Lowest level of a quantum-well structure with 100 meV barriers

In this cross-section the outer rectangles reach to infinity. The inner columns are 5 and 5 nm wide, and the inner rows, from the top, 3 and 4 nm high.

  1    2    3    4
  5   [6]  [7]  [8]
 [9] [10] [11]  12
 13   14  [15]  16

Brackets mark the well material, with V = 0 and effective mass m = 0.35. Elsewhere V = 100 meV and m = 0.4. Bound the lowest level E of −∇·c∇ + V in the plane, where c = (38.1/m) meV·nm², and its binding energy below the continuum of the quantum wells. Then bound the probabilities of some well-occupied rectangles.

Bounds, including those on the binding energy and probabilities, are rounded outwards (lower ones down, upper ones up). Gaps, binding energies and the probabilities' ranges come from the printed bounds.

In meV and nm, c = 108.9 in the well and 95.25 outside. Motion along any one column or row costs at least that line's one-dimensional lowest level ε.

line | well widths | ε ≥
column 1, 5, 9, 13 | 4 nm | 26.9
column 2, 6, 10, 14 | 7 nm | 12.5
column 3, 7, 11, 15 | unbounded | 0
column 4, 8, 12, 16 | 3 nm | 37.4
row 1, 2, 3, 4 | no well | 100
row 5, 6, 7, 8 | unbounded | 0
row 9, 10, 11, 12 | unbounded | 0
row 13, 14, 15, 16 | 5 nm | 20.2

The outermost lines put the continuum's edge between 20.2098 and 20.2099. With ε as the potential along the other axis, and the smaller c throughout, the adiabatic bound is E ≥ 9.7 by columns and 8.7 by rows. Hard walls around a 10×7 nm rectangle give E ≤ 108.9×149π²/4900 ≤ 32.7, too high to show binding.

Hersch's method gives each shared border its own number p, and adds p∫ψ² over that border to the energy on one side and −p∫ψ² on the other, which changes nothing in total. Each rectangle then separates into intervals with these Robin coefficients at their ends (c∂ψ/∂n + pψ = 0), and E is at least the lowest rectangle's level. The table gives each interval's two coefficients and its ground state, with rounded constants and coordinates measured within the rectangle, and adds up the exact levels, each rounded down.

rectangle | x ends: ground state | y ends: ground state | level ≥
1 | (open, −71): exp(0.745x) | (−55, open): exp(−0.577y) | 100 − 53.0 − 31.8 = 15.2
2 | (71, 1): sin(0.256x + 0.33) | (−93, open): exp(−0.976y) | 100 + 6.2 − 90.9 = 15.3
3 | (−1, 24): cos(0.179x + 0.059) | (−91, open): exp(−0.955y) | 100 + 3.0 − 87.0 = 16.0
4 | (−24, open): exp(−0.252x) | (−86, open): exp(−0.903y) | 100 − 6.1 − 77.7 = 16.2
5 | (open, −67): exp(0.703x) | (−59, 55): cosh(0.620(3−y) + 1.7) | 100 − 47.2 − 36.7 = 16.1
6 | (67, 0): cos(0.240(5−x)) | (−13, 93): sin(0.284(3−y) + 0.32) | 6.2 + 8.7 = 14.9
7 | (0, 38): cos(0.207x) | (−10, 91): sin(0.309(3−y) + 0.35) | 4.6 + 10.4 = 15.0
8 | (−38, open): exp(−0.349x) | (33, 86): sin(0.511(3−y) + 0.57) | −13.3 + 28.4 = 15.1
9 | (open, −32): exp(0.294x) | (89, 59): sin(0.474y + 0.53) | −9.5 + 24.4 = 14.9
10 | (32, −7): sin(0.139x + 0.44) | (67, 13): sin(0.347y + 0.51) | 2.1 + 13.1 = 15.2
11 | (7, 82): sin(0.286(5−x) + 0.36) | (18, 10): cos(0.241y − 0.60) | 8.8 + 6.3 = 15.1
12 | (−82, open): exp(−0.861x) | (6, −33): cosh(0.372y + 0.17) | 100 − 70.6 − 13.3 = 16.1
13 | (open, −4): exp(0.0420x) | (open, −89): exp(0.934y) | 100 − 0.2 − 83.2 = 16.6
14 | (4, −59): cosh(0.622x + 0.068) | (open, −67): exp(0.703y) | 100 − 36.9 − 47.2 = 15.9
15 | (59, 89): sin(0.407(5−x) + 0.46) | (open, −18): exp(0.165y) | 18.0 − 3.0 = 15.0
16 | (−89, open): exp(−0.934x) | (open, −6): exp(0.0630y) | 100 − 83.2 − 0.4 = 16.4

Hence E ≥ 14.9, set by rectangles 6 and 9. Subdividing tightens this. Each row below uses the optimal p on its grid for the lower bound, and Rayleigh–Ritz with piecewise biquadratic functions for the upper one. Those end in exponential tails.

parts per inner side | per open side | numbers p | lower | upper | gap/binding | time
1 | 1 | 24 | 15.19 | 17.09 | 42% | 8 ms
2 | 2 | 112 | 15.54 | 15.80 | 5.8% | 20 ms
4 | 4 | 480 | 15.660 | 15.724 | 1.4% | 60 ms
8 | 8 | 1984 | 15.699 | 15.715 | 0.36% | 0.3 s
16 | 17 | 8580 | 15.7102 | 15.7142 | 0.089% | 2.8 s

It binds by 4.4956 to 4.4997 meV (the table divides by the first), where the adiabatic bound allows 10.6 and the certificate 5.4.

Add a potential ±v where the ground state has probability P. As a trial state it gives E(±v) ≤ E ± vP, so with E ≤ 15.7142, Hersch's lower bounds on E(+v) and E(−v) confine P.

place | v | E(+v) ≥ | E(−v) ≥ | proved range of P | best trial state
11 | 1 | 15.9988 | 15.3897 | 28.4% to 32.5% | 30.5%
10 | 1 | 15.9313 | 15.4568 | 21.7% to 25.8% | 23.7%
7 | 2 | 15.9559 | 15.4220 | 12.0% to 14.7% | 13.4%
15 | 1 | 15.8223 | 15.5593 | 10.8% to 15.5% | 13.0%
the barrier | 5 | 15.8991 | 15.4877 | 3.6% to 4.6% | 4.1%